Bound states of a waveguide dead end with one lead

· · · A B · ·
· · · C D · ·
· · E F G · ↑
H I J K L M N
· O P Q R · ·
· S · T · · ·

A to T are unit squares. The arrow continues its row or column to infinity. With hard walls, bound the eigenvalues λₙ of −∇² below the continuum.

Bounds are rounded outwards (lower ones down, upper ones up). Gaps and binding energies come from the printed numbers.

The lead is 1 wide, so the continuum's edge is π² = 9.869604. Hersch's method gives each shared border its own number p, and adds p∫ψ² over that border to the energy on one side and −p∫ψ² on the other, which changes nothing in total. Each piece then separates into intervals with these Robin coefficients at their ends (∞ at walls), and λ₁ is at least the lowest piece's level. The table gives each interval's two coefficients and its ground state, with rounded constants and coordinates measured within the piece, and adds up the exact levels, each rounded down.

piece | x ends: ground state | y ends: ground state | level ≥
A | (∞, −0.07): sin(1.52x) | (−1.25, ∞): sinh(0.888(1−y)) | 2.32 − 0.79 = 1.53
B | (0.07, ∞): sin(1.61(1−x)) | (−1.34, ∞): sinh(1.05(1−y)) | 2.60 − 1.10 = 1.50
C | (∞, 0.36): sin(1.77x) | (−1.27, 1.25): cosh(1.27(1−y) + 2.4) | 3.13 − 1.62 = 1.51
D | (−0.36, ∞): sin(1.30(1−x)) | (−0.66, 1.34): sinh(0.409(1−y) + 0.31) | 1.69 − 0.17 = 1.52
E | (∞, −0.75): sin(0.845x) | (−0.72, ∞): sin(0.891(1−y)) | 0.71 + 0.79 = 1.50
F | (0.75, 0.43): cos(1.03x − 0.63) | (−0.29, 1.27): sin(0.676(1−y) + 0.49) | 1.05 + 0.45 = 1.50
G | (−0.43, ∞): sin(1.24(1−x)) | (−0.41, 0.66): sinh(0.138(1−y) + 0.21) | 1.52 − 0.02 = 1.50
H | (∞, −2.9): sinh(2.88x) | (∞, ∞): sin(πy) | −8.31 + 9.86 = 1.55
I | (2.9, −1.45): sinh(1.39x + 0.52) | (0.55, ∞): sin(1.86(1−y)) | −1.93 + 3.45 = 1.52
J | (1.45, −0.31): sin(0.704x + 0.45) | (0.41, 0.72): cos(1.01y − 0.39) | 0.49 + 1.01 = 1.50
K | (0.31, 0.51): cos(0.871x − 0.34) | (0.52, 0.29): cos(0.865y − 0.54) | 0.75 + 0.74 = 1.49
L | (−0.51, 2.88): sin(0.704(1−x) + 0.24) | (0.74, 0.41): cos(1.01y − 0.63) | 0.49 + 1.02 = 1.51
M | (−2.88, 2.17): cosh(2.88(1−x) + 0.98) | (∞, ∞): sin(πy) | −8.31 + 9.86 = 1.55
N | (−2.17, ∞): sinh(2.11(1−x)) | (∞, 2.89): sin(2.44y) | −4.44 + 5.95 = 1.51
O | (∞, −0.6): sin(1.05x) | (2.9, −0.55): sin(0.647y + 0.22) | 1.10 + 0.41 = 1.51
P | (0.6, −0.42): sinh(0.261x + 0.47) | (∞, −0.41): sin(1.26y) | −0.07 + 1.57 = 1.50
Q | (0.42, 0.73): cos(1.02x − 0.39) | (2.9, −0.52): sin(0.692y + 0.23) | 1.03 + 0.47 = 1.50
R | (−0.73, ∞): sin(0.876(1−x)) | (∞, −0.74): sin(0.861y) | 0.76 + 0.74 = 1.50
S | (∞, ∞): sin(πx) | (∞, −2.9): sinh(2.88y) | 9.86 − 8.31 = 1.55
T | (∞, ∞): sin(πx) | (∞, −2.9): sinh(2.88y) | 9.86 − 8.31 = 1.55

The lead at N, with p = −2.89, has π² − 2.89² ≥ 1.51. So λ₁ ≥ 1.49.

Cutting off a lead 1.5 widths down with a Robin wall of coefficient κ leaves a tail that costs at least its threshold minus κ². So λₙ is at least the smaller of that and the cut region's n-th level, which finite elements bound by Lehmann–Goerisch. The same functions, with tails that decay at the rate κ, give upper bounds. Binding is the edge minus the upper bound.

n | κ | lower | upper | binding/edge | gap/binding
1 | 2.869 | 1.63298 | 1.63299 | 83.5% | 0.00012%
2 | 2.593 | 3.14008 | 3.14010 | 68.2% | 0.00030%
3 | 2.426 | 3.97824 | 3.97828 | 59.7% | 0.00068%
4 | 2.218 | 4.94854 | 4.94858 | 49.9% | 0.00081%
5 | 1.983 | 5.93585 | 5.93591 | 39.9% | 0.0015%
6 | 1.617 | 7.25158 | 7.25165 | 26.5% | 0.0027%
7 | 1.127 | 8.59749 | 8.59755 | 12.9% | 0.0047%
8 | 0.889 | 9.07884 | 9.07892 | 8.01% | 0.010%
9 | 0.6744 | 9.41451 | 9.41460 | 4.61% | 0.020%

Neumann cuts at the arrows' tails leave level 10 at or above 10.04, so exactly nine levels lie below the edge. The maps give the trial probabilities in percent (uncertified), with the sign of ψ, or ± where both signs matter.

n = 1, with under 1% in the lead:
 ·  ·  · <1 <1  ·  ·
 ·  ·  ·  2  1  ·  ·
 ·  ·  4 15  6  ·  ·
<1  1 14 27 10 <1 <1
 ·  1  6 10  3  ·  ·
 · <1  · <1  ·  ·  ·

n = 2, with under 1% in the lead:
  ·   ·   ·  +3  +3   ·   ·
  ·   ·   · +15 +15   ·   ·
  ·   ·  <1 +13 +12   ·   ·
 <1  −4 −11  ±3  +2  <1  <1
  ·  −4 −10  −5  <1   ·   ·
  ·  <1   ·  <1   ·   ·   ·

n = 3, with under 1% in the lead:
  ·   ·   ·  −3  −3   ·   ·
  ·   ·   ·  −8  −7   ·   ·
  ·   ·  −1  ±2  ±2   ·   ·
 <1  −9 −12  +8 +16  +1  <1
  ·  −8  −8  +5  +7   ·   ·
  ·  <1   ·  <1   ·   ·   ·

n = 4, with under 1% in the lead:
  ·   ·   ·  +8  +8   ·   ·
  ·   ·   ·  +7  +8   ·   ·
  ·   ·  −8 −16  −2   ·   ·
 <1  <1  −5  ±7  ±3  <1  <1
  ·  <1  +3 +17  +7   ·   ·
  ·  <1   ·  +1   ·   ·   ·

n = 5, with under 1% in the lead:
  ·   ·   ·  −2  −2   ·   ·
  ·   ·   ·  −1  ±1   ·   ·
  ·   ·  −5  ±4 +10   ·   ·
 +1 +13  ±8  ±8 +15  +2  <1
  · +17  ±5  −4  +1   ·   ·
  ·  +1   ·  <1   ·   ·   ·

n = 6, with under 1% in the lead:
  ·   ·   · −10 −10   ·   ·
  ·   ·   ·  ±5  ±5   ·   ·
  ·   ·  −3  ±8  +9   ·   ·
 <1  −2  ±5  ±4 −11  −2  <1
  ·  <1  +7 +15  ±2   ·   ·
  ·  <1   ·  +2   ·   ·   ·

n = 7, with under 1% in the lead:
  ·   ·   ·  −1  −1   ·   ·
  ·   ·   ·  +4  ±1   ·   ·
  ·   ·  +9 +10  −7   ·   ·
 +2  +8  ±7  ±5  ±6  −1  <1
  ·  +3  −8 ±11 +15   ·   ·
  ·  <1   ·  +1   ·   ·   ·

n = 8, with 14% in the lead:
  ·   ·   ·  −2  −1   ·   ·
  ·   ·   ·  ±1  +2   ·   ·
  ·   ·  +2  ±3  ±1   ·   ·
 <1  ±1  +7  −8  ±5 +17 +26
  ·  −6  ±1  <1  +2   ·   ·
  ·  −1   ·  <1   ·   ·   ·

n = 9, with 15% in the lead:
  ·   ·   ·  +3  +1   ·   ·
  ·   ·   ·  ±1  −5   ·   ·
  ·   ·  ±1  +7  −4   ·   ·
 <1  −3 −12  +3  −2  +4 +17
  · +13  +3  ±1  −2   ·   ·
  ·  +3   ·  <1   ·   ·   ·